A Delsarte–Yudin test of the axes through an eigenspace embedding of the locally Petersen Hall graph as a ground state of 1/r⁴ on ℝP¹²

N = 65 undirected axes in ℝ¹³ act as classical particles. Two at an angle θ have the distance r = sin θ. The energy E sums 1/r⁴ over all 2080 pairs, and E₀ is its minimum. The candidate is the axes through the vertices of the locally Petersen Hall graph, which is distance-regular with intersection array {10, 6, 4; 1, 2, 5}, projected on the eigenspace 5 of its adjacency matrix and normalized.

Bounds are rounded outwards (lower ones down, upper ones up). Unlike other decimals, differences from a bound (also as percentages) use its printed value.

A vertex has 10, 30, 24 others at graph distances 1, 2, 3. The eigenvalue equation for the inner products t_i at distance i reads 10t₁ = 5, 1 + 3t₁ + 6t₂ = 5t₁, 2t₁ + 4t₂ + 4t₃ = 5t₂, so they are 1/2, 0, −1/4. Their squares sum to 5 over all vertices, which confirms the dimension 65/5 = 13. For axes these inner products are squared.

With t = cos²θ, a pair has f(t) = 1/(1 − t)². The zonal polynomials of ℝP¹² are P₁ = (13t − 1)/12, P₂ = (85t² − 30t + 1)/56, P₃ = (2261t³ − 1615t² + 255t − 5)/896, P₄ = (10925t⁴ − 12236t³ + 3990t² − 380t + 5)/2304, … Decimals are calculated from unrounded values, and then rounded.
t | partners n | f | P₁ | P₂ | P₃ | P₄
0 | 30 | 1 | −1/12 | 1/56 | −5/896 | 5/2304
1/16 | 24 | 256/225 | −1/64 | −139/14336 | 21221/3670016 | −0.0025975
1/4 | 10 | 16/9 | 3/16 | −19/896 | −439/57344 | 309/65536
So E/N = ½ Σ n f = 8447/225. The candidate's structure factors S_k = 1 + Σ n P_k are S₁ = 0, S₂ = 1955/1792, S₃ = 410495/458752, S₄ = 1.0499, so it's a 1-design. Any configuration's S_k are sums of squares, and for h = Σ c_k P_k,
2E/N = 65c₀ − h(1) + Σ n (f − h) + Σ_(k≥1) c_k S_k.
A bound needs h ≤ f and c₁, c₂, … ≥ 0.

Interpolating f at its own 0, 1/16, 1/16, 1/4, 1/4 gives Newton coefficients 1, 496/225, 12032/3375, 68608/10125, 118784/10125, and h = 1.2321 + 3.8391 P₁ + 6.5414 P₂ + 6.1489 P₃ + 2.4741 P₄. It proves E₀/N ≥ 29.92, and misses the candidate by (c₂S₂ + c₃S₃ + c₄S₄)/2 ≈ 7.62.

With S₁ = 0 the 64 partners have the mean t = 1/16, so Jensen's inequality suggests a tangent there. At t = 1/16, f = 256/225 and f′ = 8192/3375, so the tangent is h = 17152/14625 + (32768/14625) P₁. The slack f − h = (256/3375)(t − 1/16)²(47 − 32t)/(1 − t)² is nonnegative on [0, 1). Hence E₀/N ≥ (65c₀ − h(1))/2 = (65 × 17152/14625 − 256/75)/2, and
36.40 ≤ E₀/N ≤ 37.55.

These bounds differ by 1.15, which is 56% of the 2.06 saved over random positions. Of the slack, 18.4% comes from t = 0 and 81.6% from t = 1/4. The candidate is not a ground state: numerical descent reaches a verified E/N ≤ 36.53, which is below the candidate's E/N by 1.01, or 88% of the gap. So 36.40 ≤ E₀/N ≤ 36.53.